Smearing bounds for an electron gas in two bands

Point charges Z fill space on a rigid background of charge density −3/(4πr_s³), with Coulomb forces, in Hartree units. We bound the ground-state energy per particle, ε, at r_s = 0.4, 2, 6 and 40.

Species | Fixed share | Z | Principal masses | Statistics
A | 0.1 | 1 | 1 | Fermi, twelve flavours
B | 0.9 | 1 | 5, 5, 25 | Fermi, twelve flavours

Bounds are rounded outwards (lower ones down, upper ones up) unless marked ≈, and each species' trial energy is rounded up. Gaps come from the printed numbers.

Following Lieb and Narnhofer, smear each charge over a radius R, with a share Q(y) of it within yR. By Newton's theorem that lowers the repulsion, and with the self-energies Z²α/R added the electrostatic energy is positive. Here α = (1 + ∫₀¹Q²/y² dy)/2. The background costs ZβR²/(2r_s³) more, with β = ∫₀¹y² dQ. The best R = r_s∛(Zα/β) bounds the potential energy by −cZ^(5/3)/r_s, where c = (3/2)∛(α²β).

(a) The density ∝ y(1 + 2y)(1 − y⁵) has Q = (45/61)y⁴ + (72/61)y⁵ − (20/61)y⁹ − (36/61)y¹⁰, so Q²/y² = (2025/3721)y⁶ + (6480/3721)y⁷ + (5184/3721)y⁸ − (1800/3721)y¹¹ − (6120/3721)y¹² − (5184/3721)y¹³ + (400/3721)y¹⁶ + (1440/3721)y¹⁷ + (1296/3721)y¹⁸. Then 2α = 1 + 2025/26047 + 810/3721 + 576/3721 − 150/3721 − 6120/48373 − 2592/26047 + 400/63257 + 80/3721 + 1296/70699 = 19218700/15624479, and β = 30/61 + 360/427 − 180/671 − 30/61 = 2700/4697. So ∛(α/β) = 1.023 and c ≤ 0.9020.

(b) The density ∝ (1 + y)(1 − y)/y² has Q = (3/2)y − (1/2)y³, so Q²/y² = 9/4 − (3/2)y² + (1/4)y⁴. Then 2α = 1 + 9/4 − 1/2 + 1/20 = 14/5, and β = 1/2 − 3/10 = 1/5. So ∛(α/β) = 1.913 and c ≤ 1.0978.

(c) The density ∝ (1 + 4y²)(1 − y)/y² has Q = (6/5)y − (3/5)y² + (8/5)y³ − (6/5)y⁴, so Q²/y² = 36/25 − (36/25)y + (21/5)y² − (24/5)y³ + 4y⁴ − (96/25)y⁵ + (36/25)y⁶. Then 2α = 1 + 36/25 − 18/25 + 7/5 − 6/5 + 4/5 − 16/25 + 36/175 = 16/7, and β = 2/5 − 3/10 + 24/25 − 4/5 = 13/50. So ∛(α/β) = 1.638 and c ≤ 1.0466.

The uniform ball has α = β = 3/5 and c = 9/10, the best of these. Ideal Fermi seas, with the masses' geometric mean, bound the kinetic energy by (0.1 × 0.072096 + 0.9 × 0.036485)/r_s² ≈ 0.040046/r_s². From above, fermions take the best of a Fermi sea, a polarized one and a polarized determinant of Gaussians on a bcc lattice. The species are either mixed but independent, or apart in neutral domains, and the table has each one's energy per particle.

r_s | 0.4 | 2 | 6 | 40
ε ≥, (a) | −2.005 | −0.4410 | −0.1493 | −0.02253
ε ≥, (b) | −2.495 | −0.5389 | −0.1819 | −0.02742
ε ≥, (c) | −2.367 | −0.5133 | −0.1734 | −0.02614
ε ≥, uniform balls | −2.000 | −0.4400 | −0.1489 | −0.02248
A mixed | 0.159 (sea) | −0.0404 (sea) | −0.0371 (crystal) | −0.00852 (crystal)
B mixed | −0.348 (sea) | −0.2407 (crystal) | −0.1071 (crystal) | −0.01946 (crystal)
ε ≤, mixed | −0.297 | −0.2206 | −0.1001 | −0.01836
A apart | 1.462 (sea) | −0.0424 (sea) | −0.0474 (polarized) | −0.01646 (crystal)
B apart | −0.352 (sea) | −0.2456 (crystal) | −0.1102 (crystal) | −0.02012 (crystal)
ε ≤, apart | −0.170 | −0.2252 | −0.1039 | −0.01975
best gap/(0.9/r_s) | 76% | 48% | 30% | 12%